Pairing of 20 active electrons in shells of a cubic grain: quasi-spin bounds

Above three frozen levels, the model keeps five levels at ε = 0, 1, 3, 6, 7 (in model units), with room for Ω = 3, 1, 6, 3, 3 time-reversed pairs. All 20 electrons are paired (seniority 0). With p_j pairs in level j, and S₊ = Σ S_j₊ creating a pair in any state,
H = 2 p₂ + 6 p₃ + 12 p₄ + 14 p₅ − G S₊S₋, G = 1.
Bound the lowest energy E in this sector.

Bounds are rounded outwards (lower ones down, upper ones up), and the terms that go into them to the safe side. Gaps come from the printed numbers, unless stated otherwise.

The levels are quasi-spins 3/2, 1/2, 3, 3/2, 3/2, with S_j₊S_j₋ = p_j(Ω_j − p_j + 1). The Fermi sea p = (3, 1, 6, 0, 0) gives E ≤ 38 − 1·(3·1 + 1·1 + 6·1) = 28. The total quasi-spin is ≤ 8, so its Casimir gives S₊S₋ ≤ 10·7 = 70 and E ≥ 38 − 1·70 = −32. The state φ that attains 70 fills each level to 5/8, and has energy (5/8)·116 − 70 ≤ 2.5.

Schur complement. The state φ draws 10 of 16 places without replacement, so its energy variance is (10·6/15)·[1240/16 − (116/16)²] ≤ 99.75. Orthogonal to φ the quasi-spin is ≤ 7, so S₊S₋ ≤ 9·6 and H ≥ 38 − 1·54 = −16. The lower root of (2.5 − E)(−16 − E) = 99.75 gives E ≥ −20.4.

Cauchy–Schwarz. Here the hole ordering S₊S₋ = S₋S₊ + 4 does better. With weights w = 0.171, 0.064, 0.347, 0.194, 0.224 of sum 1, S₋S₊ ≤ Σ S_j₋S_j₊/w_j, so H ≥ Σ f_j(p_j) − 4 with convex f_j:
f₁ = −(1/0.171)(p + 1)(3 − p), increments −5.8, 5.8, 17.5
f₂ = 2 p − (1/0.064)(p + 1)(1 − p), increments 17.6
f₃ = 6 p − (1/0.347)(p + 1)(6 − p), increments −5.5, 0.2, 6.0, 11.8, 17.5, 23.3
f₄ = 12 p − (1/0.194)(p + 1)(3 − p), increments 6.8, 17.2, 27.5
f₅ = 14 p − (1/0.224)(p + 1)(3 − p), increments 9.5, 18.5, 27.4
The 10 smallest increments end at 17.5 (next: 17.5) and give p = (2, 0, 5, 2, 1), so E ≥ −17.55 − 15.63 + 12.7 + 8.53 − 3.86 − 4 ≥ −19.9.

Two-level pieces. Write H as a sum of four pieces, each with one step of the spectrum and a share of G, so that E is at least the sum of their minima. With q pairs above level k, a piece is tridiagonal in q, for two quasi-spins that Perron–Frobenius makes maximal.
k | piece | quasi-spins | q | lowest ≥
1 | 2 q − 0.09 S₊S₋ | 3/2, 13/2 | 7 to 10 | 8.79
2 | 4 q − 0.23 S₊S₋ | 2, 6 | 6 to 10 | 11.33
3 | 6 q − 0.54 S₊S₋ | 5, 3 | 0 to 6 | −19.37
4 | 2 q − 0.14 S₊S₋ | 13/2, 3/2 | 0 to 3 | −7.21
Piece 1 has diagonal (9.32, 11.32, 13.68, 16.4) and off-diagonal −0.09·(12, √180, √120). Shifted by −8.79, its pivots are 0.530, 0.329, 0.462, 5.5 > 0.
Piece 2 has diagonal (13.42, 16.96, 21.42, 26.8, 33.1) and off-diagonal −0.23·(√168, √240, √216, √120). Shifted by −11.33, its pivots are 2.09, 1.38, 0.875, 2.41, 19 > 0.
Piece 4 has diagonal (−5.6, −4.72, −3.28, −1.28) and off-diagonal −0.14·(√120, √180, 12). Shifted by 7.21, its pivots are 1.61, 1.03, 0.502, 0.31 > 0.
Summing all four, E ≥ −6.46.

Barta. No off-diagonal element of H is positive, so E is at least the least local energy Hψ/ψ of any ψ > 0. With the amplitude Π x_j^p_j on each placement of the 10 pairs, Hψ/ψ = Σ 2ε_j p_j − G[10 + (Σ p_j/x_j)(Σ (Ω_j − p_j) x_j)]. For x = 1, 0.92, 0.75, 0.48, 0.46, the five lowest of the 98 fillings p and the highest are
(0, 0, 4, 3, 3): 102 − 1·(10 + 18.1051·5.42) ≥ −6.13
(3, 1, 6, 0, 0): 38 − 1·(10 + 12.087·2.82) ≥ −6.09
(3, 1, 3, 3, 0): 56 − 1·(10 + 14.337·3.63) ≥ −6.05
(3, 0, 1, 3, 3): 84 − 1·(10 + 17.106·4.67) ≥ −5.89
(1, 0, 3, 3, 3): 96 − 1·(10 + 17.77174·5.17) ≥ −5.88
(0, 1, 6, 0, 3): 80 − 1·(10 + 15.609·4.44) ≥ 0.69
So E ≥ −6.13.

The projected BCS state (S₁₊ + 0.9 S₂₊ + 0.71 S₃₊ + 0.48 S₄₊ + 0.42 S₅₊)¹⁰|0⟩/10! has a squared norm of about 2.84, the t¹⁰ coefficient of (1 + t)³ (1 + 0.81 t) (1 + 0.5041 t)⁶ (1 + 0.2304 t)³ (1 + 0.1764 t)³. It has ⟨p⟩ ≈ 2.45, 0.781, 4.10, 1.44, 1.23 and, from unrounded values, Σ 2ε_j⟨p_j⟩ ≤ 60.6899 and ⟨S₊S₋⟩ ≥ 64.2841, so E ≤ 60.6899 − 1·64.2841 ≤ −3.594. Barta's least and greatest local energies Hψ/ψ for a converged ψ > 0 (98 components, 20 ms) give −3.604 ≤ E ≤ −3.603, with ⟨p⟩ ≈ 2.45, 0.782, 4.11, 1.43, 1.22. That upper bound is a gain of 31.603 on the sea, of which this projected state misses 0.028%.

The column G = 1 gives the gap from each lower bound above to −3.603, as a share of that gain. The other two use their own gains, and retuned, unrounded bounds.
method | G = 0.25 | G = 1 | G = 4 | time
Casimir | 1695% | 90% | 16% | <1 ms
Schur | 1573% | 53% | 0.73% | <1 ms
Cauchy–Schwarz | 301% | 52% | 39% | 60 ms
two-level pieces | 97% | 9.0% | 0.40% | 60 ms
Barta | 233% | 8.0% | 0.33% | 40 ms